The spectral gap from a supersymmetric partner

(a) On the line let W = (3/2) tanh³x + 2 tanh x − 1/2 and H₋ = −d²/dx² + W² − W′. Bound the gap Δ above its ground state.
(b) As in (a), with W = (3/2) tanh³x + 2 tanh x − 1.

Bounds are rounded outwards (lower ones down, upper ones up). Percentages come from the rounded numbers as printed.

(a) With Q = d/dx + W, H₋ = Q†Q annihilates the normalizable exp(−∫W). QQ† has the same spectrum without that zero, so Δ is the lowest level of H = QQ† = −d²/dx² + V, with V = W² + W′. Put t = tanh x ∈ (−1, 1), so that t′ = 1 − t² and V = 9t⁶/4 + 3t⁴/2 − 3t³/2 + 13t²/2 − 2t + 9/4, which tends to 16 on the left and 9 on the right.

The Bakry–Émery bound Δ ≥ inf 2W′ says nothing, as 2W′ = −9t⁴ + 5t² + 4 gets down to 0.

For real w(x), integrating ‖ψ′ + wψ‖² by parts gives H = A†A + U, with A = d/dx + w and U = V + w′ − w². As A†A ≥ 0, Δ ≥ inf U, and a number lies under U if the difference can be written with no negative term.

With w = at, U = 9t⁶/4 + 3t⁴/2 − 3t³/2 + (−a² − a + 13/2)t² − 2t + a + 9/4, and inf U is largest near a = 1.66. For w = 3t/2,
  w′ = 3/2 − 3t²/2 and w² = 9t²/4
  U = 9t⁶/4 + 3t⁴/2 − 3t³/2 + 11t²/4 − 2t + 15/4
  U − 13/4 = 2(t − 1/2)² + (3/4)t²(t − 1)² + 9t⁶/4 + 3t⁴/4 ≥ 0
so Δ ≥ 13/4 = 3.25.

With w = bt + a, U = 9t⁶/4 + 3t⁴/2 − 3t³/2 + (−b² − b + 13/2)t² − (2ab + 2)t − a² + b + 9/4, and inf U is largest near a = −0.514 and b = 2.21. For w = 11t/5 − 1/2,
  w′ = 11/5 − 11t²/5 and w² = 121t²/25 − 11t/5 + 1/4
  U = 9t⁶/4 + 3t⁴/2 − 3t³/2 − 27t²/50 + t/5 + 21/5
  U − 102/25 = (t + 1/3)²[(9/4)(t² − t/3 − 1/6)² + (11/4)(t − 37/66)² + 1849/471075] + (2401/14275)(t − 277/882)² ≥ 0
so Δ ≥ 102/25 = 4.08.

With w = kt³ + bt + a, U = (9/4 − k²)t⁶ + (−2bk − 3k + 3/2)t⁴ − (2ak + 3/2)t³ + (−b² − b + 3k + 13/2)t² − (2ab + 2)t − a² + b + 9/4, and inf U is largest near a = −0.497, b = 2.19 and k = 0.336. For w = 3t³/10 + 11t/5 − 1/2,
  w′ = −9t⁴/10 − 13t²/10 + 11/5 and w² = 9t⁶/100 + 33t⁴/25 − 3t³/10 + 121t²/25 − 11t/5 + 1/4
  U = 54t⁶/25 − 18t⁴/25 − 6t³/5 + 9t²/25 + t/5 + 21/5
  U − 209/50 = (t + 1/6)²[(54/25)(t² − t/6 − 1/3)² + (21/25)(t − 31/42)² + 3/5180] + (3/296)(t − 11/45)² ≥ 0
so Δ ≥ 209/50 = 4.18.

No orthogonality is needed for an upper bound on the partner. Take ψ = φ = e^(x/2) (sech x)^(19/8), so that ψ′/φ = 1/2 − 19t/8. Averaging over the normalized φ², (n + 19/4)⟨tⁿ⁺¹⟩ = n⟨tⁿ⁻¹⟩ + ⟨tⁿ⟩, so ⟨t⟩ = 4/19, ⟨t²⟩ = 4/19, ⟨t³⟩ = 16/171, ⟨t⁴⟩ = 16/171 and ⟨t⁶⟩ = 64/1197. Then
  kinetic = ⟨361t²/64 − 19t/8 + 1/4⟩ = 19/16 − 1/2 + 1/4 = 15/16
  potential = ⟨9t⁶/4 + 3t⁴/2 − 3t³/2 + 13t²/2 − 2t + 9/4⟩ = 16/133 + 8/57 − 8/57 + 26/19 − 8/19 + 9/4 = 1765/532
and Δ ≤ 15/16 + 1765/532 = 9055/2128 < 4.2552.

So 4.1800 ≤ Δ ≤ 4.2552, a gap of 1.8% of Δ itself. Numerically (uncertified) Δ ≈ 4.25186. On the same scale the lower bounds 3.2500, 4.0800 and 4.1800 miss it by 24%, 4.0% and 1.7%, and the upper by 0.079%.

(b) Put t = tanh x ∈ (−1, 1), so that t′ = 1 − t² and V = 9t⁶/4 + 3t⁴/2 − 3t³ + 13t²/2 − 4t + 3, which tends to 81/4 on the left and 25/4 on the right.

The Bakry–Émery bound Δ ≥ inf 2W′ says nothing, as 2W′ = −9t⁴ + 5t² + 4 gets down to 0.

With w = at², U = 9t⁶/4 + (3/2 − a²)t⁴ − (2a + 3)t³ + 13t²/2 + (2a − 4)t + 3, and inf U is largest near a = 1.80. For w = 3t²/2,
  w′ = 3t − 3t³ and w² = 9t⁴/4
  U = 9t⁶/4 − 3t⁴/4 − 6t³ + 13t²/2 − t + 3
  U − 17/6 = 9t⁶/4 − 3t⁴/4 − 6t³ + 13t²/2 − t + 1/6 = (3/2)(t − 1/3)² + t²(t − 5/6)²[(9/4)(t + 5/6)² + 19/8] + t²(145/64 − 49t/24) ≥ 0
so Δ ≥ 17/6 > 2.833.

With w = bt + a, U = 9t⁶/4 + 3t⁴/2 − 3t³ + (−b² − b + 13/2)t² − (2ab + 4)t − a² + b + 3, and inf U is largest near a = −1.07 and b = 2.15. For w = 21t/10 − 21/20,
  w′ = 21/10 − 21t²/10 and w² = 441t²/100 − 441t/100 + 441/400
  U = 9t⁶/4 + 3t⁴/2 − 3t³ − t²/100 + 41t/100 + 1599/400
  U − 77/20 = (t − 2/3)²[(9/4)t²(t + 2/3)² + (7/2)(t + 5/21)² + 29/2100] + (1723/32400 − 43t/900) ≥ 0
so Δ ≥ 77/20 = 3.85.

Take ψ = φ = e^x·(sech x)^(9/4), so that ψ′/φ = 1 − 9t/4. Averaging over the normalized φ², (n + 9/2)⟨tⁿ⁺¹⟩ = n⟨tⁿ⁻¹⟩ + 2⟨tⁿ⟩, so ⟨t⟩ = 4/9, ⟨t²⟩ = 34/99, ⟨t³⟩ = 8/33, ⟨t⁴⟩ = 20/99 and ⟨t⁶⟩ = 8/57. Then
  kinetic = ⟨81t²/16 − 9t/2 + 1⟩ = 153/88 − 2 + 1 = 65/88
  potential = ⟨9t⁶/4 + 3t⁴/2 − 3t³ + 13t²/2 − 4t + 3⟩ = 6/19 + 10/33 − 8/11 + 221/99 − 16/9 + 3 = 2098/627
and Δ ≤ 65/88 + 2098/627 = 20489/5016 < 4.085.

So 3.850 ≤ Δ ≤ 4.085, a gap of 5.8% of Δ itself. Numerically (uncertified) Δ ≈ 4.0766. On the same scale the lower bounds 2.833 and 3.850 miss it by 31% and 5.6%, and the upper by 0.21%.